Four spins coupled to two boson modes

X and Z are Pauli matrices, a string is a product of them, and a₁ and a₂ annihilate bosons. Enclose the lowest eigenvalue E₀ of
  (a) H = −Z₃Z₄ − 4X₁ − 3X₂ − X₃ − 4X₄ + 4a₁†a₁ + (a₁ + a₁†)(Z₁ + Z₂ + Z₃ + 2Z₄) + a₂†a₂ + (a₂ + a₂†)(Z₁ + Z₂ + Z₄)
  (b) H = −2Z₃Z₄ − 4X₁ − X₂ − 3X₃ − 2X₄ + 4a₁†a₁ + (a₁ + a₁†)(2Z₁ + 2Z₂ + Z₃ + Z₄) + a₂†a₂ + (a₂ + a₂†)(2Z₁ − Z₂ + 2Z₄)
  (c) H = Z₃Z₄ − 2X₁ − 3X₂ − 4X₃ − 3X₄ + 4a₁†a₁ + (a₁ + a₁†)(Z₁ + Z₂ + Z₃ + Z₄) + a₂†a₂ + (a₂ + a₂†)(2Z₁ + 2Z₂ + 2Z₄)

Bounds are rounded outwards (lower ones down, upper ones up). Percentages come from the rounded numbers as printed.

(a) A mode of frequency ω that couples to a spin operator Q has ωa†a + (a + a†)Q = ω(a + Q/ω)†(a + Q/ω) − Q²/ω. The first term is nonnegative, and is dropped. Here Q²/ω is
  (Z₁ + Z₂ + Z₃ + 2Z₄)²/4 = 7/4 + (1/2)Z₁Z₂ + (1/2)Z₁Z₃ + Z₁Z₄ + (1/2)Z₂Z₃ + Z₂Z₄ + Z₃Z₄, for a₁
  (Z₁ + Z₂ + Z₄)²/1 = 3 + 2Z₁Z₂ + 2Z₁Z₄ + 2Z₂Z₄, for a₂
so H ≥ −19/4 + K, with K = −2Z₃Z₄ − 4X₁ − 3X₂ − X₃ − 4X₄ − (5/2)Z₁Z₂ − (1/2)Z₁Z₃ − 3Z₁Z₄ − (1/2)Z₂Z₃ − 3Z₂Z₄. On any set of mutually anticommuting strings P, Σ⟨P⟩² ≤ 1, because the operator Σ⟨P⟩P has the mean Σ⟨P⟩² and squares to that same number. These inequalities can be added with weights. The weighted sets
  5 × {X₁, Z₁Z₂}
  1 × {X₁, Z₁Z₃}
  1 × {X₂, Z₂Z₃}
  2 × {X₁, Z₁Z₄}
  4 × {X₄, Z₁Z₄}
  5 × {X₂, Z₂Z₄}
  1 × {X₄, Z₂Z₄}
  2 × {Z₃Z₄, X₃}
  2 × {Z₃Z₄, X₄}
add up to 4⟨Z₃Z₄⟩² + 8⟨X₁⟩² + 6⟨X₂⟩² + 2⟨X₃⟩² + 7⟨X₄⟩² + 5⟨Z₁Z₂⟩² + ⟨Z₁Z₃⟩² + 6⟨Z₁Z₄⟩² + ⟨Z₂Z₃⟩² + 6⟨Z₂Z₄⟩² ≤ 23. By Cauchy–Schwarz, with each squared coupling divided by its coefficient in that sum,
  ⟨K⟩² ≤ 23·(4/4 + 16/8 + 9/6 + 1/2 + 16/7 + (25/4)/5 + (1/4)/1 + 9/6 + (1/4)/1 + 9/6) = 7751/28,
so E₀ ≥ −21.3880.

For an upper bound, give the spins (⟨Z⟩, ⟨X⟩) = (0.8, 0.6), (0.96, 0.28), (0.96, 0.28), (0.96, 0.28), so that ⟨Q⟩ is 4.64 for a₁ and 2.72 for a₂. A coherent state with a = −⟨Q⟩/ω adds −⟨Q⟩²/ω, and ⟨H⟩ = −0.96·0.96 − 4·0.6 − 3·0.28 − 0.28 − 4·0.28 − 0.25·21.5296 − 7.3984 = −18.3424.

Hence −21.3880 ≤ E₀ ≤ −18.3424, a gap of 17% of the trial energy's depth below the mean over all spin states with no bosons (at 0).

(b) Here Q²/ω is
  (2Z₁ + 2Z₂ + Z₃ + Z₄)²/4 = 5/2 + 2Z₁Z₂ + Z₁Z₃ + Z₁Z₄ + Z₂Z₃ + Z₂Z₄ + (1/2)Z₃Z₄, for a₁
  (2Z₁ − Z₂ + 2Z₄)²/1 = 9 − 4Z₁Z₂ + 8Z₁Z₄ − 4Z₂Z₄, for a₂
so H ≥ −23/2 + K, with K = −(5/2)Z₃Z₄ − 4X₁ − X₂ − 3X₃ − 2X₄ + 2Z₁Z₂ − Z₁Z₃ − 9Z₁Z₄ − Z₂Z₃ + 3Z₂Z₄. The weighted sets
  2 × {X₁, Z₁Z₂}
  1 × {X₃, Z₁Z₃}
  1 × {X₃, Z₂Z₃}
  6 × {X₁, Z₁Z₄}
  3 × {X₄, Z₁Z₄}
  2 × {X₂, Z₂Z₄}
  1 × {X₄, Z₂Z₄}
  3 × {Z₃Z₄, X₃}
add up to 3⟨Z₃Z₄⟩² + 8⟨X₁⟩² + 2⟨X₂⟩² + 5⟨X₃⟩² + 4⟨X₄⟩² + 2⟨Z₁Z₂⟩² + ⟨Z₁Z₃⟩² + 9⟨Z₁Z₄⟩² + ⟨Z₂Z₃⟩² + 3⟨Z₂Z₄⟩² ≤ 19. By Cauchy–Schwarz,
  ⟨K⟩² ≤ 19·((25/4)/3 + 16/8 + 1/2 + 9/5 + 4/4 + 4/2 + 1 + 81/9 + 1 + 9/3) = 26657/60,
so E₀ ≥ −32.5781.

For an upper bound, give the spins (⟨Z⟩, ⟨X⟩) = (−0.96, 0.28), (1, 0), (−0.6, 0.8), (−1, 0), so that ⟨Q⟩ is −1.52 for a₁ and −4.92 for a₂. Then ⟨H⟩ = −2·(−0.6)·(−1) − 4·0.28 − 3·0.8 − 0.25·2.3104 − 24.2064 = −29.504.

Hence −32.5781 ≤ E₀ ≤ −29.504, a gap of 10% of the trial energy's depth below the mean over all spin states with no bosons (at 0).

(c) Here Q²/ω is
  (Z₁ + Z₂ + Z₃ + Z₄)²/4 = 1 + (1/2)Z₁Z₂ + (1/2)Z₁Z₃ + (1/2)Z₁Z₄ + (1/2)Z₂Z₃ + (1/2)Z₂Z₄ + (1/2)Z₃Z₄, for a₁
  (2Z₁ + 2Z₂ + 2Z₄)²/1 = 12 + 8Z₁Z₂ + 8Z₁Z₄ + 8Z₂Z₄, for a₂
so H ≥ −13 + K, with K = (1/2)Z₃Z₄ − 2X₁ − 3X₂ − 4X₃ − 3X₄ − (17/2)Z₁Z₂ − (1/2)Z₁Z₃ − (17/2)Z₁Z₄ − (1/2)Z₂Z₃ − (17/2)Z₂Z₄. The weighted sets
  5 × {X₁, Z₁Z₂}
  1 × {X₂, Z₁Z₂}
  1 × {X₃, Z₁Z₃}
  1 × {X₃, Z₂Z₃}
  6 × {X₄, Z₁Z₄}
  5 × {X₂, Z₂Z₄}
  1 × {X₄, Z₂Z₄}
  1 × {Z₃Z₄, X₃}
add up to ⟨Z₃Z₄⟩² + 5⟨X₁⟩² + 6⟨X₂⟩² + 3⟨X₃⟩² + 7⟨X₄⟩² + 6⟨Z₁Z₂⟩² + ⟨Z₁Z₃⟩² + 6⟨Z₁Z₄⟩² + ⟨Z₂Z₃⟩² + 6⟨Z₂Z₄⟩² ≤ 21. By Cauchy–Schwarz,
  ⟨K⟩² ≤ 21·((1/4)/1 + 4/5 + 9/6 + 16/3 + 9/7 + (289/4)/6 + (1/4)/1 + (289/4)/6 + (1/4)/1 + (289/4)/6) = 38467/40,
so E₀ ≥ −44.0109.

For an upper bound, give the spins (⟨Z⟩, ⟨X⟩) = (1, 0), (1, 0), (0, 1), (1, 0), so that ⟨Q⟩ is 3 for a₁ and 6 for a₂. Then ⟨H⟩ = −4 − 0.25·9 − 36 = −42.25.

Hence −44.0109 ≤ E₀ ≤ −42.25, a gap of 4.2% of the trial energy's depth below the mean over all spin states with no bosons (at 0).